Frustrating spins 1/2 on a 10-site fragment of the face-centred cubic lattice

All 10 sites have spin s = 1/2. H = Σ J Sᵢ·Sⱼ over 12 bonds:
J = 1 on 1–2, 1–4, 2–5, 3–4, 4–6, 5–7, 6–9, 7–8, 7–10, 9–10
J = x on 1–5, 6–10
As x rises from 0, bound the first point x* at which the ground state's total spin changes.

Bounds are rounded outwards (lower ones down, upper ones up), and the intercepts and slopes of the states' lines are rounded up. Percentages come from the printed bounds.

Write H = A + xB. For x ≤ 0, Lieb–Mattis applies to the sublattices {1,3,5,6,8,10} and {2,4,7,9}, of spins 6×1/2 = 3 and 4×1/2 = 2, so S = 1. Let E be the lowest energy with S = 1, and F that of the other 5 sectors. Certified diagonalization (<0.1 s) gives, at x = 0:
S | multiplets | energy ≥ | slope ⟨B⟩ ≤
0 | 42 | −3.871 | 0.307
1 | 90 | −4.213 | 0.434
2 | 75 | −3.272 | 0.350
3 | 35 | −1.853 | 0.329
4 | 9 | 0.259 | 0.501
The one sector left out has energy ≥ 2.499.

Split B into solvable pieces:
  S₁·S₅ ≥ −(1/2)×(1/2 + 1) = −0.75; likewise S₆·S₁₀
So B ≥ −2×0.75 = −1.5. By Weyl, F ≥ −3.871 − 1.5x while E's state at x = 0 gives E ≤ −4.212 + 0.434x, so x* ≥ 0.341/1.934 ≥ 0.176.

E and F are concave, so they lie above their chords and below their states' lines ⟨A⟩ + x⟨B⟩. The spin holds while one of E's lines is under F's chords, and has changed once one of F's lines is under E's chords. A coarse scan first finds the spin changed at x = 1, so start there.
x = 1: E ≥ −3.816 with line −4.151 + 0.337x, and F ≥ −3.828 (S = 0) with line −3.47 − 0.357x.
  −4.151 + 0.337x minus F's chord is −0.28 at 0 and 0.014 at 1, so x* ≥ 1×0.28/0.294 ≥ 0.952.
  −3.47 − 0.357x minus E's chord is 0.743 at 0 and −0.011 at 1, so x* ≤ 1×0.743/0.754 ≤ 0.986.
x = 0.97: E ≥ −3.826 with line −4.159 + 0.344x, and F ≥ −3.817 (S = 0) with line −3.495 − 0.331x.
  [0, 0.97] is safe: at worst, at 0.97, −3.825 < −3.817.
  −4.159 + 0.344x minus F's chord is −0.00832 at 0.97 and 0.013 at 1, so x* ≥ 0.97 + 0.03×0.00832/0.02132 ≥ 0.9817.
  −3.47 − 0.357x minus E's chord is 0.00971 at 0.97 and −0.011 at 1, so x* ≤ 0.97 + 0.03×0.00971/0.02071 ≤ 0.9841.

So 0.9817 ≤ x* ≤ 0.9841. The width is 0.24% of the lower end, and Weyl's bound reached 18% of that end. To first order in x, S = 0 would cross at (−3.871 + 4.213)/(0.434 − 0.307) ≈ 2.69. Classical spins start to cant near 0.500. Further diagonalization finds a ground state with S = 0 at x = 0.987, 1, 1.5, 2 and 3; S = 1 at x = 5 and 10.